Gap of a valence-bond solid of spins 3/2 and 1

An infinite chain repeats the sites A, B, C, D, of spins 3/2, 1, 1, 3/2. H = Σhᵢ has P(5/2) on AB, 2P(2) on BC, 4P(5/2) on CD and P(2) + P(3) on DA, where P(J) projects two neighbours on total spin J. Bound the bulk gap Δ.

All bounds are rounded outwards (lower ones down, upper ones up). The percentage width comes from the printed bounds, as does the percentage after “at least”, which is rounded down.

The ground state Ω has n = 1, 1, 1, 2 spin-½ singlets on AB, BC, CD, DA, which caps J at 3/2, 1, 3/2, 1, and is unique by the AKLT argument. With x = Sᵢ·Sᵢ₊₁:
AB: J = 1/2, 3/2, 5/2 has x = −5/2, −1, 3/2, so h = (2x + 5)(x + 1)/20
BC: J = 0, 1, 2 has x = −2, −1, 1, so h = (x + 2)(x + 1)/3
CD: J = 1/2, 3/2, 5/2 has x = −5/2, −1, 3/2, so h = (2x + 5)(x + 1)/5
DA: J = 0, 1, 2, 3 has x = −15/4, −11/4, −3/4, 9/4, so h = −(4x + 15)(4x + 11)(x − 3)/360

Upper bounds. The single mode ΣuᵢSᵢᶻΩ is orthogonal to Ω. Sᵢᶻ raises a bond's total spin J by at most 1, so the bond costs K|uᵢ − uᵢ₊₁|², with K the product of the top J's probability, the mean squared matrix element and the first penalty. Correlations are ⟨SᵢᶻSⱼᶻ⟩ = (Sᵢ+1)(Sⱼ+1)/3 times −n/(n+2) for each bond between.
bond | J: probability | squared element | K | −n/(n+2)
AB | 1/2: 4/9, 3/2: 5/9 | 3/2 → 5/2: 3/10 | 1/6 | −1/3
BC | 0: 1/3, 1: 2/3 | 1 → 2: 5/18 | 10/27 | −1/3
CD | 1/2: 4/9, 3/2: 5/9 | 3/2 → 5/2: 3/10 | 2/3 | −1/3
DA | 0: 3/8, 1: 5/8 | 1 → 2: 2/3 | 5/12 | −1/2
For uᵢ = (−1)ⁱ a cell has energy 175/27 and squared norm 1901/159, so Δ ≤ 0.543. Multiplying uᵢ by 3, 2, 0, 1 on A, B, C, D changes these to 701/54 and 5216/159, so Δ ≤ 0.396. Optimizing a plane wave that alters Ω's matrix-product tensors on 1, 2, 3, 4 sites (11, 36, 108, 374 parameters, 0.4 s) gives Δ ≤ 0.393, 0.3726, 0.3708, 0.3705 at a phase per cell of 0. On 3 sites, waves with Sᶻ = 0, 1, 2 give 0.3708, 0.3708, 0.930.

On three sites the penalized spins of the two bonds overlap by 6j symbols. The lowest sectors of h₁ + h₂ with several states in which both bonds can be penalized:
sites | total spin | bond spins | overlaps | least nonzero level
ABC | 3/2 | 5/2 × 2 | [[√5/10]] | 10E² − 30E + 19 = 0, E = (15 − √35)/10
ABC | 5/2 | 5/2 × 2 | [[√30/10]] | 5E² − 15E + 7 = 0, E = (15 − √85)/10
BCD | 3/2 | 2 × 5/2 | [[√5/10]] | 5E² − 30E + 38 = 0, E = (15 − √35)/5
BCD | 5/2 | 2 × 5/2 | [[√30/10]] | 5E² − 30E + 28 = 0, E = (15 − √85)/5
CDA | 1 | 5/2 × 2 | [[√5/10]] | 5E² − 25E + 19 = 0, E = (25 − 7√5)/10
CDA | 2 | 5/2 × 2,3 | [[√35/10,√2/10]] | (E − 1)(25E² − 125E + 63) = 0, E = (25 − √373)/10
CDA | 3 | 5/2 × 2,3 | [[2√5/5,√5/5]] | 1
DAB | 1 | 2 × 5/2 | [[√5/10]] | 20E² − 40E + 19 = 0, E = (10 − √5)/10
DAB | 2 | 2,3 × 5/2 | [[√35/10], [√2/10]] | (E − 1)(100E² − 200E + 63) = 0, E = (10 − √37)/10
DAB | 3 | 2,3 × 5/2 | [[2√5/5], [√5/5]] | 1
Over all sectors, listed or not, the nonzero levels are at least 0.578 on ABC; 1.156 on BCD; 0.5686 on CDA; 0.3917 on DAB. As H² ≥ Σ(hᵢ + hᵢ₊₁)² − Σhᵢ², and h² is at most its largest weight times h, H² ≥ γH holds with γ, set by CD, equal to 1.156 + 0.5686 − 4, which is not positive.

Lower bounds. Let εₘ be the least nonzero level of m consecutive terms with open ends. Terms more than 1 apart commute, so their products are ≥ 0, and ‖h‖ ≤ 4. Squaring the block and adding its translates, as Knabe did, then gives Δ ≥ (mεₘ − 4)/(m − 1), which no length below makes positive. More flexibly, a semidefinite program makes Σᵢⱼhᵢhⱼ/(m − |i − j|) − γΣhᵢ/m + Y⊗1 − 1⊗Y ≥ 0 on the block, where Y acts on the excited states of m − 1 terms, within each total spin. Over all translates Y cancels and only distant products are missing, so H² ≥ γH and Δ ≥ γ.
m | largest matrix | εₘ ≥ | its total spin and sites | unknowns in Y | γ | seconds
2 | 3 | 0.3917 | 2, DAB | 5 | fails (≈ −0.23) | 0.03
3 | 8 | 0.3987 | 2, CDAB | 42 | 0.285 | 0.1
4 | 24 | 0.3957 | 2, CDABC | 344 | 0.356 | 0.4
5 | 81 | 0.3959 | 5/2, ABCDAB | 3084 | 0.3680 | 8
6 | 220 | 0.3835 | 2, DABCDAB | – | not run | 0.4

What mattered at m = 4. Each version of that inequality is limited by a worst block state (uncertified), whose products at distance 0, 1, … add up to about the best γ, in units of its energy. With Y = 0 it has 7, 52, 35, 6% of its energy on successive terms, whereas Y forces equal shares, on average over where the block starts.
version | % of its energy in the leading parts of h | products by distance | γ
Y = 0 | DA(2): 51, AB(5/2): 35, CD(5/2): 7, BC(2): 6, the rest: 1 | 1.258, −1.192, 0.086, 0.0004 | 0.152
no products beyond distance 1 | DA(2): 39, AB(5/2): 35, BC(2): 16, CD(5/2): 9, the rest: 1 | 1.434, −1.250 | 0.184
full | DA(2): 46, AB(5/2): 40, BC(2): 9, CD(5/2): 5, the rest: <1 | 1.249, −0.963, 0.067, 0.003 | 0.356

So 0.3680 ≤ Δ ≤ 0.3705, a width of 0.67% of the upper bound. The bound from the best explicit u above is too high by at least 6.8%.